Lowest level of a polyomino of 13 squares with repulsive and attractive walls

· A · · ·
· B C D E
F G · H ·
I J · K ·
L M · · ·

In the union of these 13 unit squares, a particle has the energy ∫|∇ψ|² + ∮αψ², so that ∂ψ/∂n + αψ = 0 on the boundary. Here α = −1.5 along the bottom of LM and the bottom of C; and α = 5 on every other wall. Bound the lowest eigenvalue λ, in the continuum, and decide its sign. Also bound s = ∫ψ² over the walls with α = −1.5, for the normalized ground state.

Bounds are rounded outwards (lower ones down, upper ones up). Gaps and the bounds on s come from the printed numbers.

A constant ψ gives λ ≤ (5×21 − 1.5×3)/13 = 201/26. Along a straight run of squares, the energy per unit probability is at least the lowest level of an interval with the same length and end coefficients.

direction | runs | length | α at the ends | level ≥
along x | A, H, K | 1 | 5, 5 | 5.2187
along x | BCDE | 4 | 5, 5 | 0.5104
along x | FG, IJ, LM | 2 | 5, 5 | 1.7261
along y | ABGJM | 5 | −1.5, 5 | −2.2500
along y | C | 1 | −1.5, 5 | −1.9629
along y | DHK | 3 | 5, 5 | 0.8560
along y | E | 1 | 5, 5 | 5.2187
along y | FIL | 3 | −1.5, 5 | −2.2495

No square's two runs are cheaper than B's, so slicing gives λ ≥ −1.7396.

From above, try a piecewise bilinear ψ with these corner values:

 ·  0  0  ·  ·  ·
 ·  0  0  0  0  0
 0  0  0  0  0  0
 0  1  0  0  0  ·
 1  4  1  0  0  ·
 5 20  5  ·  ·  ·

Summed over A to M, ∫|∇ψ|² = (0 + 0 + 0 + 0 + 0 + 4 + 4 + 0 + 52 + 52 + 0 + 1230 + 1230)/6 = 1286/3 and ∫ψ² = (0 + 0 + 0 + 0 + 0 + 4 + 4 + 0 + 106 + 106 + 0 + 2604 + 2604)/36 = 1357/9. The integral of ψ² is 350 where α = −1.5 and 64/3 where α = 5. So λ ≤ 93/1357 ≤ 0.06854.

Hersch's method gives each shared edge its own number p, and adds p∫ψ² over that edge to the energy on one side and −p∫ψ² on the other, which changes nothing in total. Each square then separates into intervals with these Robin coefficients at their ends (α at walls), and λ is at least the lowest square's level. The table gives each interval's two coefficients and its ground state, with rounded constants and coordinates measured within the square, and adds up the exact levels, each rounded down.

square | x ends: ground state | y ends: ground state | level ≥
A | (5, 5): sin(2.28x + 0.43) | (−2.41, 5): sinh(2.40(1−y) + 0.52) | 5.2187 − 5.7407 = −0.5220
B | (5, −0.161): sin(1.20x + 0.24) | (−1.448, 2.41): sinh(1.40(1−y) + 0.67) | 1.4441 − 1.9668 = −0.5227
C | (0.161, 2.173): sin(1.20(1−x) + 0.50) | (−1.5, 5): sinh(1.40(1−y) + 0.29) | 1.4393 − 1.9629 = −0.5236
D | (−2.173, 2.41): sinh(2.17(1−x) + 1.5) | (2.396, 5): sin(2.05(1−y) + 0.39) | −4.7091 + 4.1873 = −0.5218
E | (−2.41, 5): sinh(2.40(1−x) + 0.52) | (5, 5): sin(2.28y + 0.43) | −5.7407 + 5.2187 = −0.5220
F | (5, −0.082): sin(1.26x + 0.25) | (−1.542, 5): sinh(1.45(1−y) + 0.30) | 1.5852 − 2.1075 = −0.5223
G | (0.082, 5): sin(1.36(1−x) + 0.27) | (−1.54, 1.448): cosh(1.54(1−y) + 1.7) | 1.8616 − 2.3856 = −0.5240
H | (5, 5): sin(2.28x + 0.43) | (2.41, −2.396): sinh(2.40y + 2.9) | 5.2187 − 5.7403 = −0.5216
I | (5, 0): cos(1.31(1−x)) | (−1.502, 1.542): sinh(1.50(1−y) + 2.1) | 1.7261 − 2.2498 = −0.5237
J | (0, 5): cos(1.31x) | (−1.501, 1.54): sinh(1.50(1−y) + 2.2) | 1.7261 − 2.2470 = −0.5209
K | (5, 5): sin(2.28x + 0.43) | (5, −2.41): sinh(2.40y + 0.52) | 5.2187 − 5.7407 = −0.5220
L | (5, 0): cos(1.31(1−x)) | (−1.5, 1.502): sinh(1.50(1−y) + 3.6) | 1.7261 − 2.2497 = −0.5236
M | (0, 5): cos(1.31x) | (−1.5, 1.501): sinh(1.50(1−y) + 4.0) | 1.7261 − 2.2499 = −0.5238

Hence λ ≥ −0.5240, set by G. Subdividing tightens this. Each row below uses the optimal p on its grid for the lower bound, and Rayleigh–Ritz with piecewise biquadratic functions for the upper one. The best trial state's kinetic energy is 3.44. Graded parts grow as 1:3:5:… from both ends.

parts per side | numbers p | functions | lower | upper | gap/kinetic energy | time
1 | 14 | 77 | −0.5236 | −0.5065 | 0.50% | 8 ms
2 equal | 80 | 257 | −0.5235 | −0.5221 | 0.041% | 20 ms
4 graded | 368 | 929 | −0.52343 | −0.52314 | 0.0084% | 40 ms
8 graded | 1568 | 3521 | −0.523417 | −0.523393 | 0.00070% | 0.1 s
16 graded | 6464 | 13697 | −0.5234148 | −0.5234126 | 6.4×10⁻⁵% | 0.6 s

The attraction pulls λ below zero, which row 1 above is the first to prove.

If α = −1.5 is changed to β, the old ground state shows that the new level is at most −0.5234126 + (β + 1.5)s.

β | lower | upper | hence
−2.25 | −3.3364 | −3.3362 | s ≤ 3.76
−1.65 | −0.99615 | −0.99613 | s ≤ 3.16
−1.35 | −0.095432 | −0.095426 | s ≥ 2.85
−0.75 | 1.1790 | 1.1792 | s ≥ 2.26

The best biquadratic trial state has s = 3.00, with 100.0% along the bottom of LM and <0.1% along the bottom of C.